Periodic minorants for the fluxonium potential 2φ² − 16 cos φ + 1.6 cos 2φ

A Josephson junction shunted by an inductor, at zero flux, has H = 4n² + V in units of its charging energy, with V = 2φ² − 16 cos φ + 1.6 cos 2φ. Here n = −i d/dφ, and φ runs over the whole line. Bound the two lowest levels, E₀ and E₁.

Bounds, including those on π² and E₁ − E₀, are rounded outwards (lower ones down, upper ones up). Gaps come from the printed numbers.

Replacing the cosines by −17.6 leaves an oscillator of frequency √32, so E₀ ≥ −14.78 and E₁ ≥ −9.12. To do better, take a whole number M, put z = cos(φ/M), and keep the first J of the positive terms in φ² = M²[2(1 − z) + (1/3)(1 − z)² + (4/45)(1 − z)³ + …], for |φ| ≤ πM. Neumann cuts at ±πM only lower the levels, so in each parity the lesser of the inner level and the least V outside is a lower bound. With M = 2, V > 60.8 outside, as π² > 9.8, and J = 1 gives V ≥ 12.8z⁴ − 44.8z² − 16z + 33.6 inside. The inner problem's lowest even and odd states ψ have the sign of a factor G, so μₜ = ∫zᵗGψ dφ are moments of a positive measure (Handy and Bessis). Write (H − E)Gh(z) = GR, with primes for d/dz. Then ∫GRψ dφ = 0 is their recursion.
For E₀, with G = 1 and μ₀ = 1:
  R = (z² − 1)h″ + zh′ + (12.8z⁴ − 44.8z² − 16z + 33.6 − E)h
  12.8μₜ₊₄ − 44.8μₜ₊₂ − 16μₜ₊₁ + [0.2(5t² + 168) − E]μₜ − t(t − 1)μₜ₋₂ = 0
  μ₄ = (−168 + 5E + 80μ₁ + 224μ₂)/64
  μ₅ = (−173μ₁ + 5Eμ₁ + 80μ₂ + 224μ₃)/64
  μ₆ = (−1156 + 35E + 560μ₁ + 1192μ₂ + 10Eμ₂ + 160μ₃)/128
At E = −9.4,
  h = z⁴ − 2z³ + 1.7z² − 0.68z + 0.123
  h′ = 4z³ − 6z² + 3.4z − 0.68
  h″ = 12z² − 12z + 3.4
  R = 12.8z⁸ − 25.6z⁷ − 23.04z⁶ + 64.896z⁵ + 16.4144z⁴ − 100.736z³ + 73.2696z² − 19.888z + 1.889
R is positive for −1 < z < 1. As h > 0 too, the local energy E + R/h exceeds E, and E₀ > −9.4 (Barta).
For E₁, with G = sin(φ/4) and μ₀ = 1:
  R = (z² − 1)h″ + (2z + 1)h′ + (12.8z⁴ − 44.8z² − 16z + 33.85 − E)h
  12.8μₜ₊₄ − 44.8μₜ₊₂ − 16μₜ₊₁ + [0.05(20t² + 20t + 677) − E]μₜ + tμₜ₋₁ − t(t − 1)μₜ₋₂ = 0
  μ₄ = (−677 + 20E + 320μ₁ + 896μ₂)/256
  μ₅ = (−20 − 717μ₁ + 20Eμ₁ + 320μ₂ + 896μ₃)/256
  μ₆ = (−4659 + 140E + 2160μ₁ + 4678μ₂ + 40Eμ₂ + 640μ₃)/512
At E = 1.36,
  h = z⁶ − z⁵ + 0.7z⁴ − 0.07z³ + 0.15z² − 0.068z + 0.027
  h′ = 6z⁵ − 5z⁴ + 2.8z³ − 0.21z² + 0.3z − 0.068
  h″ = 30z⁴ − 20z³ + 8.4z² − 0.42z + 0.3
  R = 12.8z¹⁰ − 12.8z⁹ − 35.84z⁸ + 27.904z⁷ + 61.05z⁶ − 65.4244z⁵ − 3.5114z⁴ + 20.3321z³ − 2.9581z² − 2.05732z + 0.50923
R is positive for −1 < z < 1, with minimum 0.0028 at z ≈ 0.792. Also h > 0, so E₁ > 1.36.

The table has the best bounds found for other M and J too, each with an exactly checked h. Diagonalization guides the choice of M, E and the highest moment, and the times leave out the lower orders run first. The gap is from E₀'s lower bound to its best upper bound, which is given below, relative to E₁ − E₀ ≈ 10.7.

M | J | highest moment in either parity | E₀ ≥ | E₁ ≥ | gap | seconds
2 | 1 | 16 | −9.110 | 1.490 | 0.0017 | 0.3
2 | 2 | 16 | −9.0932 | 1.5720 | 1.0×10⁻⁴ | 0.3
3 | 1 | 24 | −9.1001 | 1.539 | 7.4×10⁻⁴ | 0.6
3 | 3 | 24 | −9.092140 | 1.579512 | 1.1×10⁻⁶ | 0.7
4 | 4 | 32 | −9.09212894 | 1.5796092 | 1.9×10⁻⁸ | 2
5 | 8 | 40 | −9.0921299 | 1.57961177 | 1.1×10⁻⁷ | 3

For M = 3 and J = 3 the potential is 51.2z⁶ − 76.8z⁴ − 65.6z³ + 39.6z² − 4.8z + 42. Moments up to z⁸, z¹², z¹⁶, z²⁰ and z²⁴ give E₀ ≥ −10.9, −9.124, −9.0940, −9.092190 and −9.092140.

From above, a Gaussian of variance v, and φ times it, have the energies
  1/v + 2v − 16 exp(−0.5v) + 1.6 exp(−2v)
  3/v + 6v − 16(1 − v) exp(−0.5v) + 1.6(1 − 4v) exp(−2v)

oscillator states of each parity | v | E₀ ≤ | E₁ ≤
1 | 0.4 | −9.080 | 1.609
4 | 0.4 | −9.0921236 | 1.579626
12 | 0.4 | −9.09212874 | 1.57961201
45 | 0.3 | −9.09212874 | 1.57961201

So the best bounds put the transition energy E₁ − E₀ in [10.67174051, 10.67174095].